Weighted clusters for the spin-1 Heisenberg model with single-ion anisotropy on the Shastry–Sutherland lattice with centred squares, J = (1, 1, 1), Δ = 1, D = −0.5

Spins 1 sit on the infinite Shastry–Sutherland lattice with centred squares. Its 2D cell has six sites (A1 to A4, B1, B2), and A2(0,−1) is A2 shifted by (0,−1) cells. Each cell's 18 bonds form three symmetry classes:
class 1, J₁ = 1: A1–A2, A1–A2(0,−1), A1–A3, A1–A3(−1,0), A2–A4, A2–A4(−1,0), A3–A4, A3–A4(0,−1) (making a connected net)
class 2, J₂ = 1: A1–A4(−1,0), A2–A3(0,1) (making dimers)
class 3, J₃ = 1: A1–B1, A1–B2, A2–B1(0,1), A2–B2, A3–B1(1,0), A3–B2, A4–B1(1,1), A4–B2 (spokes, making a connected net)
H = Σ J (SˣᵢSˣⱼ + SʸᵢSʸⱼ + Δ SᶻᵢSᶻⱼ) + D Σ (Sᶻᵢ)² counts each bond once, with Δ = 1, D = −0.5 and ħ = 1. Bound the ground-state energy per site, e.

Bounds are rounded outwards (lower ones down, upper ones up). Unless stated otherwise, gaps and percentages come from the printed numbers.

Let t₁, t₂, t₃ be the means of ⟨SˣSˣ + SʸSʸ⟩ over each class, z₁, z₂, z₃ those of ⟨SᶻSᶻ⟩ over each class and q(A), q(B) those of ⟨(Sᶻ)²⟩ over each letter's sites. Then e = (4/3)t₁ + (1/3)t₂ + (4/3)t₃ + (4/3)z₁ + (1/3)z₂ + (4/3)z₃ − (1/3)q(A) − (1/6)q(B). One bond splits by its total Sᶻ, with levels −2, 1, −1, −1, 1, 1. (Sᶻ)² is 0 or 1. Term by term, e ≥ −3 × 2 − 0.5 = −6.5000.

Any state bounds e from above. These repeat a unit along the given cell vectors, perhaps with commuting or disjoint gates on top, so that interval arithmetic can evaluate them on the infinite lattice.
optimized unit | repeated by | e ≤
24 unentangled spins | (2,−2) (1,1) | −1.7110
two 10-site and one 4-site cluster | (2,−2) (1,1) | −1.8929
two 10-site and one 4-site cluster joined by six 3-site and one 2-site gate | (2,−2) (1,1) | −1.9669

For Anderson's cluster bound, spread one cell's total couplings, 8 for t₁, 2 for t₂, 8 for t₃, 8 for z₁, 2 for z₂, 8 for z₃, −2 for q(A) and −1 for q(B), over the matching terms in a cluster, to make an operator W. Averaged over its symmetry copies, ⟨W⟩ = 6e in the ground state, so e ≥ λ/6 for its lowest eigenvalue λ. The weights can be tuned, and other terms added with weights that cancel over equivalent places, since neither changes that average. These are five of 31 clusters tried with tuned weights, each the best trade-off of bound and simplicity in its size range, except IV, picked as a weaker contrast:
I, A1 with four of its seven neighbours: A1, A3, A2(0,−1), B1, B2
II, A1 with five of its seven neighbours: A1, A4(−1,0), A2, A3(−1,0), B1, B2
III, a class-3 bond with five of its seven neighbours: A1, B1, A3(−1,0), A2(0,−1), A4(−1,0), A2, B2
IV, A1 with five of its seven neighbours and one further site: A1, A4(−1,0), A3, A2(0,−1), A4(0,−1), B1, B2
V, A1 with its seven neighbours and one further site: A1, A4(−1,0), A3, A2(0,−1), A4(0,−1), B1, B2, A2, A3(−1,0)

The table has certified lower bounds on e, with the number of free weights in brackets. The gap is from a row's best bound to the best trial state's energy, relative to 1.6336, that state's depth below the infinite-temperature energy −1/3.
cluster | sites | bonds by class | equal weights | tuned weights | added pair terms | added three-site terms | gap | seconds
I | 5 | 2+1+4 | −2.7242 | −2.6304 (3) | −2.6209 (4) | none free | 40% | 0.4
II | 6 | 4+1+4 | −2.9606 | −2.5189 (6) | −2.5032 (8) | −2.5019 (15) | 33% | 0.6
III | 7 | 5+1+5 | −2.8023 | −2.4255 (21) | −2.3664 (38) | −2.3487 (125) | 23% | 10
IV | 7 | 4+2+4 | −2.8428 | −2.5806 (9) | −2.5053 (15) | −2.4882 (29) | 32% | 2
V | 9 | 8+2+6 | −2.7132 | −2.2771 (16) | −2.2662 (31) | not run | 18% | 16
On V, tuned weights close 58% of the gap from −2.7132 and added pair terms 1.5%.

Number the sites of II from 1 to 6. Each row's terms share its weight evenly.
for | terms | equal weight | mean in a ground state of that W | tuned weight
t₁ | 1–3, 1–4 | 4 | 0.501 | 5.8
t₁ | 2–3, 2–4 | 4 | −0.775 | 2.2
t₂ | 1–2 | 2 | −0.690 | 2
t₃ | 1–5, 1–6 | 4 | −0.792 | 4.69
t₃ | 3–6, 4–5 | 4 | −0.955 | 3.31
z₁ | 1–3, 1–4 | 4 | 0.402 | 6.3
z₁ | 2–3, 2–4 | 4 | −0.539 | 1.7
z₂ | 1–2 | 2 | −0.480 | 2
z₃ | 1–5, 1–6 | 4 | −0.525 | 4.44
z₃ | 3–6, 4–5 | 4 | −0.621 | 3.56
q(A) | 1 | −0.5 | 0.727 | −1.01
q(A) | 2 | −0.5 | 0.729 | 0.04
q(A) | 3, 4 | −1 | 0.743 | −1.03
q(B) | 5, 6 | −1 | 0.731 | −1
Equal weights let t₁ be −0.775 on 2–3 but 0.501 on the equivalent 1–3. Tuning gives these two terms the weights 1.1 and 2.9, and both means become −0.492 in a mixture of the tuned W's lowest states. For total Sᶻ = 0, 1, 2, 3, 4, W's lowest levels are −15.1104, −15.1129, −15.1147, −14.2606, −12.7573, and no other sector goes below the least of them. With these rounded weights, interval Cholesky factorization proves W ≥ −15.1148, so e ≥ −2.5192. The table's −2.5189 comes from a separate certificate, with the weights tuned to seven decimals.

That optimum still tells apart operators that the lattice makes equivalent. Added terms equalize the sets (a) and (b) in turn.
set | added terms | mean just before its turn | weight
(a) | (Sᶻ₁)²(Sᶻ₅)², (Sᶻ₁)²(Sᶻ₆)² | 0.521 | 4.08
(a) | (Sᶻ₃)²(Sᶻ₆)², (Sᶻ₄)²(Sᶻ₅)² | 0.488 | −4.08
(b) | (Sᶻ₁)²(Sᶻ₃)², (Sᶻ₁)²(Sᶻ₄)² | 0.471 | −2.04
(b) | (Sᶻ₂)²(Sᶻ₃)², (Sᶻ₂)²(Sᶻ₄)² | 0.494 | 2.04
The 14 earlier weights are now 5.87, 2.13, 2, 4.87, 3.13, 6.23, 1.77, 2, 4.61, 3.39, −3.09, −1.51, 2.6, −1. With this rounding, W ≥ −15.0221, so e ≥ −2.5037, a gain of 0.0155. With unrounded weights, the two steps bring 76% and 24% of the gain. The table's −2.5032 comes from a separate certificate, with the weights tuned to seven decimals.

The best lower bound is the table's entry for V with added pair terms, whose certificate isn't printed. So −2.2662 ≤ e ≤ −1.9669, which is 0.2559 to 0.5552 below the unentangled state's −1.7110.
uncertified mean | optimum of cluster V | best trial state | difference × coefficient in e
t₁ | −0.3680 | −0.2937 | 0.0991
t₂ | −0.3796 | −0.2801 | 0.0332
t₃ | −0.4341 | −0.3383 | 0.1277
z₁ | −0.2055 | −0.0458 | 0.2129
z₂ | −0.2309 | −0.3750 | −0.0480
z₃ | −0.2658 | −0.3542 | −0.1179
q(A) | 0.7167 | 0.7131 | 0.0012
q(B) | 0.7545 | 0.8090 | −0.0091
The last column adds up to 0.2991, which differs from cluster V's gap of 0.2993 owing to rounding.

Retuning cluster III, without added terms, at other values of D gives these bounds, beside some of its uncertified means:
D | e ≥ | q(A) | q(B)
−1.1 | −2.8688 | 0.74 | 0.79
−0.9 | −2.7183 | 0.73 | 0.77
−0.7 | −2.5705 | 0.72 | 0.75
−0.3 | −2.2835 | 0.69 | 0.72
−0.1 | −2.1450 | 0.68 | 0.69
0.3 | −1.8842 | 0.63 | 0.61
Used as a trial state at another D, the original ground state has energy e + ((2/3)q(A) + (1/3)q(B))(D + 0.5), which can't be below that row's bound. Since e ≤ −1.9669, D = 0.3 gives (2/3)q(A) + (1/3)q(B) ≥ (−1.8842 + 1.9669)/0.8 ≥ 0.103.